Bounds on the magnetization curve of the spin-1 Heisenberg antiferromagnet on a five-coordinated hexagonal net, J = (1/3, 1, 3/4)

Spins 1 sit on an infinite five-coordinated hexagonal net. Its 3D cell has six sites (A1 to A6), and A2(1,1,0) is A2 shifted by (1,1,0) cells. Each cell's 15 bonds form three symmetry classes:
class 1, J₁ = 1/3: A1–A2(1,1,0), A1–A5(0,−1,0), A2–A6(1,0,−1), A3–A4(−1,−1,0), A3–A6(0,1,0), A4–A5(−1,0,−1) (making chains)
class 2, J₂ = 1: A1–A2, A1–A5, A2–A6(0,0,−1), A3–A4, A3–A6, A4–A5(0,0,−1) (making chains)
class 3, J₃ = 3/4: A1–A3, A2–A4, A5–A6 (making dimers)
H = Σ J Sᵢ·Sⱼ − h Σ Sᶻᵢ counts each bond once, with ħ = 1. Bound the ground-state energy per site e at every h ≥ 0, and the field h* at which all spins become polarized.

Decimal bounds and ranges are rounded outwards (lower ends down, upper ends up). Gaps and the trial energy's size come from the rounded bounds.

Let c₁, c₂, c₃ be the mean of ⟨S·S⟩ over each class, and m that of ⟨Sᶻ⟩. Then e = (1/3)c₁ + c₂ + (3/8)c₃ − hm. A piece with total spin T has Tᶻ ≤ T, so any rising line under its levels, plotted against T, is an operator inequality in Tᶻ. Averaged over the piece's symmetry copies, it holds for these means in any state. S₁, S₂, … are a piece's spins as listed, and a sum of spins shares its letter with its quantum number.

The bond A1–A2(1,1,0) has levels −2, −1, 1 at T = 0, 1, 2, so c₁ ≥ max[−2, 2m − 2, 4m − 3].
The bond A1–A2 likewise gives c₂ ≥ max[−2, 2m − 2, 4m − 3].
The bond A1–A3 likewise gives c₃ ≥ max[−2, 2m − 2, 4m − 3].
(a) On the four-arm star {A1, A2, A3, A5, A5(0,−1,0)}, K = S₂+S₃+S₄+S₅ and T = S₁+K give S₁·K = (1/2)T(T+1) − (1/2)K(K+1) − 1. Its lowest level for each T is −2, −3, −4, −5, −1, 4 at T = 0, 1, 2, 3, 4, 5, and Tᶻ averages to 5m. So
  c₁ + 2c₂ + c₃ ≥ max[−5, 20m − 17, 25m − 21].
(b) On the square {A1, A4, A2, A3} (opposite corners first), K = S₁+S₂, L = S₃+S₄ and T = K+L give K·L = (1/2)T(T+1) − (1/2)L(L+1) − (1/2)K(K+1). Its lowest level for each T is −6, −5, −3, 0, 4 at T = 0, 1, 2, 3, 4, and Tᶻ averages to 4m. So
  2c₂ + 2c₃ ≥ max[−6, 4m − 6, 8m − 7, 12m − 9, 16m − 12].

Minimizing e under these, with c₁ ≤ 1, c₂ ≤ 1, c₃ ≤ 1 and |m| ≤ 1, gives a broken line:
h | optimal c₁, c₂, c₃ | optimal m | e ≥
0 to 2/3 | 0, −2, −1 | 0 | −19/8
2/3 to 3/4 | −1, −3/2, −1 | 1/4 | −53/24 − (1/4)h
3/4 to 41/12 | −11/8, −11/8, −7/8 | 5/16 | −415/192 − (5/16)h
41/12 to 73/12 | −1, −1, −1/2 | 1/2 | −73/48 − (1/2)h
73/12 to 41/6 | 0, 0, 0 | 3/4 | −(3/4)h
above 41/6 | 1, 1, 1 | 1 | 41/24 − h
As e is concave in h, and its slope is at least −1, only the corners need proof, each by a positive combination of the inequalities. For example:
  h = 0: e = (7/24)c₂ + (1/3)(c₁ + 2c₂ + c₃) + (1/24)(c₂ + c₃) ≥ −7/12 − 5/3 − 1/8 = −19/8
  h = 41/12: e = (1/3)(c₁ − 2m) + (5/8)(c₂ − 2m) + (3/8)(c₂ + c₃ − 4m) ≥ −2/3 − 5/4 − 21/16 = −155/48
  h = 41/6: e = (1/3)(c₁ − 4m) + (c₂ − 4m) + (3/8)(c₃ − 4m) ≥ −1 − 3 − 9/8 = −41/8

Trial states give upper bounds. In the cone state the spins have azimuth 0° at A1, 180° at A2, 180° at A3, 0° at A4, 180° at A5, 0° at A6 in every cell, and one polar angle θ. So e ≤ −(41/24) sin²θ + (41/24) cos²θ − h cos θ, which is least at cos θ = (6/41)h, up to 1.
State 1 has A1, A4 and A6 down and the rest up: c₁ = −1, c₂ = −1, c₃ = −1 and m = 0, so e ≤ −41/24.
State 2 has all spins up: c₁ = 1, c₂ = 1, c₃ = 1 and m = 1, so e ≤ 41/24 − h.

The pieces are added one at a time below. Gaps are relative to 1.708, the size of the trial energy at h = 0. The last column is what the inequalities allow once e is at most the trial energy, before that is rounded.
h | e ≥ from bonds | with (a) | with (b) | e ≤ | gap | m over its saturated value
0 | −3.417 | −2.417 | −2.375 | −1.708 (state 1) | 39% | ≤ 0.45
1 | −3.417 | −2.511 | −2.474 | −1.781 (cone) | 41% | ≤ 0.55
2 | −3.417 | −2.886 | −2.787 | −2.001 (cone) | 46% | ≤ 0.63
3 | −3.417 | −3.261 | −3.099 | −2.366 (cone) | 43% | ≤ 0.72
4 | −3.709 | −3.709 | −3.521 | −2.879 (cone) | 38% | 0.15 to 0.80
5 | −4.209 | −4.209 | −4.021 | −3.537 (cone) | 28% | 0.26 to 0.87
6 | −4.709 | −4.709 | −4.521 | −4.342 (cone) | 10% | 0.43 to 0.94

Above h = 41/6 the lower bound equals the polarized state's energy, so h* ≤ 41/6 < 6.834. The cone is lower than that state up to h = 41/6. So h* = 41/6 exactly.